Two-dimensional H₂⁺ at a bond length of 0.4 in an elliptical cavity, odd in z: a moment bootstrap for the energy, and which identities to add

An electron moves in the xz plane around two fixed nuclei on the z axis: A, of charge 1, at z = −0.2, and B, of charge 1, at z = 0.2. Its distances are a from A and b from B. A hard wall confines it to a + b ≤ 0.6. E is the lowest level that is odd in z. In atomic units, without the constant Coulomb energy between A and B,
  H = −∇²/2 + V, with V = −1/a − 1/b.
A large variational calculation gives E ≈ 77.9584 (computed). The task is to prove a lower bound without a basis set.

Use the elliptic coordinates λ = 5(a + b)/2 and μ = 5(a − b)/2, and let p = λ² − μ², so that 1 ≤ λ ≤ 3/2, −1 ≤ μ ≤ 1 and V = −10λ/p. The lowest state is unique and has no nodes beyond those that its symmetry forces, so it is χ times a function of λ and μ that is even in μ, where χ = z. As ∇²χ = 0, ∇²(χf) = χΔf, where Δf = ∇²f + 2∇χ·∇f/χ. Then
  |∇λ|² = 25(λ² − 1)/p, |∇μ|² = 25(1 − μ²)/p, ∇λ·∇μ = 0, Δλ = 75λ/p − 50/(λp), Δμ = 50/(μp) − 75μ/p.

Let ψ be the lowest state, ⟨X⟩ the mean of X with weight |ψ|², and g = ∇ ln(ψ/χ). For any function f, ⟨f(H − E)⟩ = 0, which after integrating by parts reads
  ⟨f|g|²/2 + f(V − E) − Δf/4⟩ = 0.
For any vector field Y, integrating by parts gives
  ⟨Y·g + div Y/2⟩ = 0,
where div includes the weight |χ|², so that div(h∇v) = ∇h·∇v + hΔv. Here Y and ∇f must stay bounded near the charges, have no jumps, and grow at most like a power, so that no boundary term is left. The bootstrap keeps a few of these identities, forgets that they come from a wave function, and allows any probability distribution of the configuration and of g that satisfies them. The bound is the lowest energy of any allowed distribution. An identity that this distribution already satisfies can't improve it alone. One that it violates may not either, if other distributions tie with it. To prove a bound, add the identities with multipliers, so that f and Y become sums. Completing the square in g gives
  ⟨f(V − E) − Δf/4 + div Y/2 − |Y|²/(2f)⟩ ≤ 0, provided that f ≥ 0.
So if the function in these brackets is nowhere negative with E₀ in place of E, then (E − E₀)⟨f⟩ ≥ 0, and E ≥ E₀. “Proved” means that this was verified rigorously for all configurations by Bernstein subdivision. Proved bounds are rounded down, and the gaps and their percentages come from the bounds and E as printed. Limits are for ε → 0⁺, and a vanishing probability can still add to a mean that is large there. The distributions are rounded, so they meet even the kept identities only to within about 3% of their terms.

Each round scans a list of 26 simple identities for single additions, taking each f with its matching Y. It also looks for groups, by adding all the identities up to some degree and, if they gain, dropping the least useful in turn. It sets aside additions that gain too little, are numerically doubtful, or would bring more than 6 new identities or 17 in all. Of the rest it keeps the one with the largest estimate of ln(old gap/new gap)/(n + 1), even if another has a better bound. Here n is the number of identities added, and the gap is to the computed E. Any other additions shown are picked afterwards, and only if their bounds are worse and don't nearly tie. The tests on the distributions also come afterwards, and play no part in the choice.

Start with (1) and (2):
  (1) f = 1: ⟨|g|²⟩/2 − 10⟨λ/p⟩ − E = 0.
  (2) Y = ∇λ: ⟨∇λ·g⟩ + 75⟨λ/p⟩/2 − 25⟨1/(λp)⟩ = 0.
With f = 1 and Y = 1.3∇λ, E ≥ 4 is proved, which leaves a gap of 74 to the computed E.

Round 1. Some of the candidate identities:
  (3) Y = λ∇λ: ⟨λ∇λ·g⟩ + 50⟨λ²/p⟩ − 75⟨1/p⟩/2 = 0.
  (4) f = λ: ⟨λ|g|²⟩/2 + 25⟨1/(λp)⟩/2 − 75⟨λ/p⟩/4 − 10⟨λ²/p⟩ − E⟨λ⟩ = 0.
  (5) Y = μ∇μ: ⟨μ∇μ·g⟩ + 75⟨1/p⟩/2 − 50⟨μ²/p⟩ = 0.
Adding identities to those kept so far would give (computed):
  (3): E ≥ 8
  (3) and (4): E ≥ 18
  (4) and (5): E ≥ 32
Keep (4) and (5). Leaving one of them out would give, for example (computed):
  (5) alone: E ≥ 7
  (4) alone: E ≥ 12
With f = 1 − 0.6λ and Y = 0.31∇λ + 0.27μ∇μ, E ≥ 31 is proved, which leaves a gap of 47.
The allowed distribution with the lowest energy is about this one (computed), which no wave function has:
  probability 0.59 at λ = 1, μ = 0.79 (between A and B, 0.042 from B), with g = −0.775∇λ − 0.533∇μ
  probability 0.41 at λ = 1.5, μ = 1 (at the wall, on the axis, 0.10 from B), with g = −3.1∇λ − 2.7∇μ

Round 2. Some of the candidate identities, tested on this distribution with E = 31:
  (3) as above.
    Here the left side is −48 + 115 − 71 ≈ −4.
  (6) f = λ²: ⟨λ²|g|²⟩/2 + 75⟨1/p⟩/2 − 50⟨λ²/p⟩ − 10⟨λ³/p⟩ − E⟨λ²⟩ = 0.
    Here the left side is 113 + 71 − 115 − 27 − 47 ≈ −5.
  (7) Y = λ²∇λ: ⟨λ²∇λ·g⟩ + 125⟨λ³/p⟩/2 − 50⟨λ/p⟩ = 0.
    Here the left side is −71 + 167 − 103 ≈ −7.
  (8) f = λ³: ⟨λ³|g|²⟩/2 + 75⟨λ/p⟩ − 375⟨λ³/p⟩/4 − 10⟨λ⁴/p⟩ − E⟨λ³⟩ = 0.
    Here the left side is 168 + 155 − 251 − 32 − 61 ≈ −21.
  (9) Y = λ³∇λ: ⟨λ³∇λ·g⟩ + 75⟨λ⁴/p⟩ − 125⟨λ²/p⟩/2 = 0.
    Here the left side is −107 + 242 − 144 ≈ −9.
Adding identities to those kept so far would give (computed):
  (3): E ≥ 37
  (3), (6), (7), (8) and (9): E ≥ 61
Keep (3), (6), (7), (8) and (9). Leaving one of them out would give, for example (computed):
  (3), (6), (7) and (8) alone: E ≥ 57
With f = 1 − 2.578λ + 2.25λ² − 0.65λ³ and Y = (1.3597 − 4.42λ + 4.6λ² − 1.5λ³)∇λ + 0.026μ∇μ, E ≥ 60.7 is proved, which leaves a gap of 17.
One more round was tried, but did not end in a better proved bound.

With 9 identities, the gap is 23% of the first one.